Bazley against Temple for (π⁻, μ⁻, ²⁰Ne)

With rounded mass ratios and Coulomb forces alone, (π⁻, μ⁻, ²⁰Ne) has masses 4/3, 1 and 180 and charges −1, −1 and 10. In the 3D continuum (ħ = 1),
H = 3p₁²/8 + p₂²/2 + p₃²/360 + 1/r₁₂ − 10/r₁₃ − 10/r₂₃.
E is the bottom of the spectrum at zero total momentum.

Final and intermediate bounds are rounded outwards (lower ones down, upper ones up). Gaps come from the printed bounds.

1. Bazley's projection. Dropping p₃²/360 leaves the masses 4/3 and 1 around a fixed centre. Without 1/r₁₂ the ground state is exp(−40r₁₃/3 − 10r₂₃), at −200/3 − 50 = −350/3, and the next level is 75/2 higher. That alone gives E ≥ −116.667. The bare ground state has ⟨r₁₂⟩ = 3/(80/3) + 3/20 − (3·(40/3)² + 7·(40/3)·10 + 3·10²)/(2·(70/3)³) ≤ 0.1930, so by Cauchy–Schwarz 1/r₁₂ is at least 1/0.1930 times its projector. That lifts this one state and leaves the next level where it is.
E ≥ −350/3 + min(1/0.1930, 75/2) = −64550/579 ≥ −111.486. It also shows that H's second level is at least −79.167.

2. Unscreened exponents. For ψ = exp(−13.2r₁₃ − 9.94r₂₃),
Hψ/ψ = −103950229/900000 − 2/(75r₁₃) − 43/(9000r₂₃) + 1/r₁₂ − (5467/7500)·cos θ, with θ the angle at 3.
1/r₁₃ has mean and standard deviation 13.2, and 1/r₂₃ has 9.94; cos θ has mean 0 and variance 1/3. These are independent. Particle 2's cloud has the potential 1/r − (9.94 + 1/r)e^(−19.88r), and ⟨1/r₁₂²⟩ = ∫k dk/((1 + k²/696.96)(1 + k²/395.2144))².
⟨1/r₁₂⟩ = 13.2·9.94·(13.2² + 3·13.2·9.94 + 9.94²)/23.14³ ≈ 7.059592
⟨1/r₁₂²⟩ = 2·131.208²·273.0436/75.4364² − 8·131.208⁴·ln(13.2/9.94)/75.4364³ ≈ 85.39459, so Var(1/r₁₂) ≈ 35.557
⟨1/(r₁₂r₁₃)⟩ = 13.2²·9.94·33.08/23.14² ≈ 106.9974, so their covariance is about 13.811
⟨1/(r₁₂r₂₃)⟩ = 9.94²·13.2·36.34/23.14² ≈ 88.51256, so their covariance is about 18.340
⟨cos θ/r₁₂⟩ = 131.208²/23.14³ ≈ 1.3894
H's mean is −103950229/900000 − (2/75)·13.2 − (43/9000)·9.94 + 7.059592, between −108.841 and −108.840, so E ≤ −108.840. Its variance, about ((2/75)·13.2)² + ((43/9000)·9.94)² + (5467/7500)²/3 + 35.557 − (4/75)·13.811 − (43/4500)·18.340 − (5467/3750)·1.3894, is at most 32.93.
Temple's inequality, mean − variance/(second level − mean), gives E ≥ −108.841 − 32.93/(108.840 − 79.167) ≥ −109.951.

3. Screened exponents. For ψ = exp(−13r₁₃ − 9.5r₂₃),
Hψ/ψ = −157277/1440 − 8/(45r₁₃) − 161/(360r₂₃) + 1/r₁₂ − (247/360)·cos θ.
1/r₁₃ has mean and standard deviation 13, and 1/r₂₃ has 9.5.
⟨1/r₁₂⟩ = 13·9.5·(13² + 3·13·9.5 + 9.5²)/22.5³ ≈ 6.827907
⟨1/r₁₂²⟩ = 2·123.5²·259.25/78.75² − 8·123.5⁴·ln(13/9.5)/78.75³ ≈ 79.95090, so Var(1/r₁₂) ≈ 33.331
⟨1/(r₁₂r₁₃)⟩ = 13²·9.5·32/22.5² ≈ 101.4835, so their covariance is about 12.721
⟨1/(r₁₂r₂₃)⟩ = 9.5²·13·35.5/22.5² ≈ 82.27235, so their covariance is about 17.407
⟨cos θ/r₁₂⟩ = 123.5²/22.5³ ≈ 1.3390
H's mean is −157277/1440 − (8/45)·13 − (161/360)·9.5 + 6.827907, between −108.952 and −108.951, so E ≤ −108.951. Its variance, about ((8/45)·13)² + ((161/360)·9.5)² + (247/360)²/3 + 33.331 − (16/45)·12.721 − (161/180)·17.407 − (247/180)·1.3390, is at most 34.95.
Temple's inequality gives E ≥ −108.952 − 34.95/(108.951 − 79.167) ≥ −110.126.

4. Retuned exponents, aimed at Temple's bound. For ψ = exp(−13.1r₁₃ − 9.8r₂₃),
Hψ/ψ = −203611/1800 − 23/(225r₁₃) − 131/(900r₂₃) + 1/r₁₂ − (6419/9000)·cos θ.
1/r₁₃ has mean and standard deviation 13.1, and 1/r₂₃ has 9.8.
⟨1/r₁₂⟩ = 13.1·9.8·(13.1² + 3·13.1·9.8 + 9.8²)/22.9³ ≈ 6.97854
⟨1/r₁₂²⟩ = 2·128.38²·267.65/75.57² − 8·128.38⁴·ln(13.1/9.8)/75.57³ ≈ 83.4602, so Var(1/r₁₂) ≈ 34.760
⟨1/(r₁₂r₁₃)⟩ = 13.1²·9.8·32.7/22.9² ≈ 104.869, so their covariance is about 13.450
⟨1/(r₁₂r₂₃)⟩ = 9.8²·13.1·36/22.9² ≈ 86.3684, so their covariance is about 17.979
⟨cos θ/r₁₂⟩ = 128.38²/22.9³ ≈ 1.3724
H's mean is −203611/1800 − (23/225)·13.1 − (131/900)·9.8 + 6.97854, between −108.905 and −108.904, so E ≤ −108.904. Its variance, about ((23/225)·13.1)² + ((131/900)·9.8)² + (6419/9000)²/3 + 34.760 − (46/225)·13.450 − (131/450)·17.979 − (6419/4500)·1.3724, is at most 28.82.
Temple's inequality gives E ≥ −108.905 − 28.82/(108.904 − 79.167) ≥ −109.875.

Result: −109.875 ≤ E ≤ −108.951. Relative to the trial state's total binding, 108.951, the gaps are 7.1% (no repulsion), 2.3% (Bazley), 0.92% (Temple, unscreened exponents), 1.1% (Temple, screened exponents) and 0.85% (Temple, retuned exponents). A large basis gives −109.008 (uncertified), 0.867 above the lower bound and 0.057 below the upper. By Eckart's inequality, the ground state's weight in exp(−13r₁₃ − 9.5r₂₃) is at least (108.951 − 79.167)/(109.875 − 79.167) ≥ 0.969.